Bound states of a network with six attractive vertices and one lead

The wires are AB, AE, BC, CD, CE, CF, DG, EH, FJ, GI, HK, IJ, JK of length 1. A half-infinite lead starts at B. A continuous ψ has the energy ∫ψ′² + Σαψ(vertex)², with α = −1 at B, D, F, H, I and K; α = 0 at C, E and J; α = 2 at A and G. Count the levels λ = −κ² below the continuum, and bound them.

Bounds on λ and κ are rounded outwards (lower ones down, upper ones up), and for the supersolution κ coth κℓ is rounded down and κ/sinh κℓ up. Percentages and factors come from the printed bounds, and are rounded up.

For given vertex values, named after the vertices, the least energy is approached with ψ linear on the wires and nearly constant on the leads:

4A² + B² + 4C² + D² + 3E² + F² + 4G² + H² + I² + 3J² + K² − 2AB − 2AE − 2BC − 2CD − 2CE − 2CF − 2DG − 2EH − 2FJ − 2GI − 2HK − 2IJ − 2JK
= 4(A − B/4 − E/4)² + (3/4)(B − 4C/3 − E/3)² + (D − C − G)² + (8/3)(E − C/2 − 3H/8)² + (F − C − J)² + 3(G − C/3 − I/3)² + (5/8)(H − 4C/5 − 8K/5)² + (2/3)(I − C/2 − 3J/2)² − (9/10)(C + 5J/3 + 8K/9)² + 3(J + K/9)² + (2/27)K².

With one negative square, there is exactly one negative level.

Cutting every wire at its midpoint lowers all levels, and forcing ψ = 0 at a vertex's neighbours raises the lowest. Either way, each attractive vertex is left at the centre of a star, whose κ solves one equation.

vertex | cut star | pinned star
B | κ[1 + 2 tanh(κ/2)] = 1, κ ≤ 0.624 | unbound: Σ1/ℓ = 2 ≥ 1
D, F, H, I, K | κ[2 tanh(κ/2)] = 1, κ ≤ 1.044 | unbound: Σ1/ℓ = 2 ≥ 1

So λ₁ ≥ −1.09. No pinned star binds, though the network does.

For given vertex values, the least energy plus κ²∫ψ² is a quadratic form. Its matrix Q has the diagonal α + κ×(leads) + Σκ coth κℓ and the off-diagonals −κ/sinh κℓ. At κ = 0.73, (κ coth κℓ, κ/sinh κℓ) is (1.171, 0.917) for ℓ = 1. Rounded down and applied to (11, 17, 27, 31, 34, 55, 17, 92, 48, 53, 100), Q gives

A: 4.342×11 − 0.917×(17 + 34) = 0.995
B: 2.072×17 − 0.917×(11 + 27) = 0.378
C: 4.684×27 − 0.917×(17 + 31 + 34 + 55) = 0.839
D: 1.342×31 − 0.917×(27 + 17) = 1.254
E: 3.513×34 − 0.917×(11 + 27 + 92) = 0.232
F: 1.342×55 − 0.917×(27 + 53) = 0.45
G: 4.342×17 − 0.917×(31 + 48) = 1.371
H: 1.342×92 − 0.917×(34 + 100) = 0.586
I: 1.342×48 − 0.917×(17 + 53) = 0.226
J: 3.513×53 − 0.917×(55 + 48 + 100) = 0.038
K: 1.342×100 − 0.917×(92 + 53) = 1.235

Such a positive vector with no negative row (a supersolution) makes Q positive semidefinite, so λ₁ ≥ −0.5329. In general Q has one negative pivot for each level below −κ². Take the pivots from A to K.

At κ = 0.721 they are 4.34, 1.86, 4.22, 1.14, 3.00, 1.08, 3.55, 1.05, 1.10, 1.87, 0.0017, and at 0.72 the negative one is K's −0.0025, so −0.5199 ≤ λ₁ ≤ −0.5184.

Against that upper bound, κ² of the deepest cut star overstates the binding energy by at most a factor of 2.2, and the supersolution, with κ set just above the numerical ground state's, overstates it by at most 2.8%.

With R the inverse of the zero-energy form's matrix, changing one α by −1/Rᵥᵥ makes that form singular, and a level passes through zero.

vertex | α | Rᵥᵥ | the count becomes
A | 2 | 1 | 2 for α < 1
B | −1 | 25/2 | 2 for α < −27/25 ≈ −1.08
C | 0 | 13/2 | 2 for α < −2/13 ≈ −0.154
D | −1 | 17 | 2 for α < −18/17 ≈ −1.06
E | 0 | 1/2 | 2 for α < −2
F | −1 | 9 | 2 for α < −10/9 ≈ −1.11
G | 2 | 5/2 | 2 for α < 8/5
H | −1 | 16 | 2 for α < −17/16 ≈ −1.06
I | −1 | 5 | 2 for α < −6/5
J | 0 | 1/2 | 2 for α < −2
K | −1 | 27/2 | 2 for α < −29/27 ≈ −1.07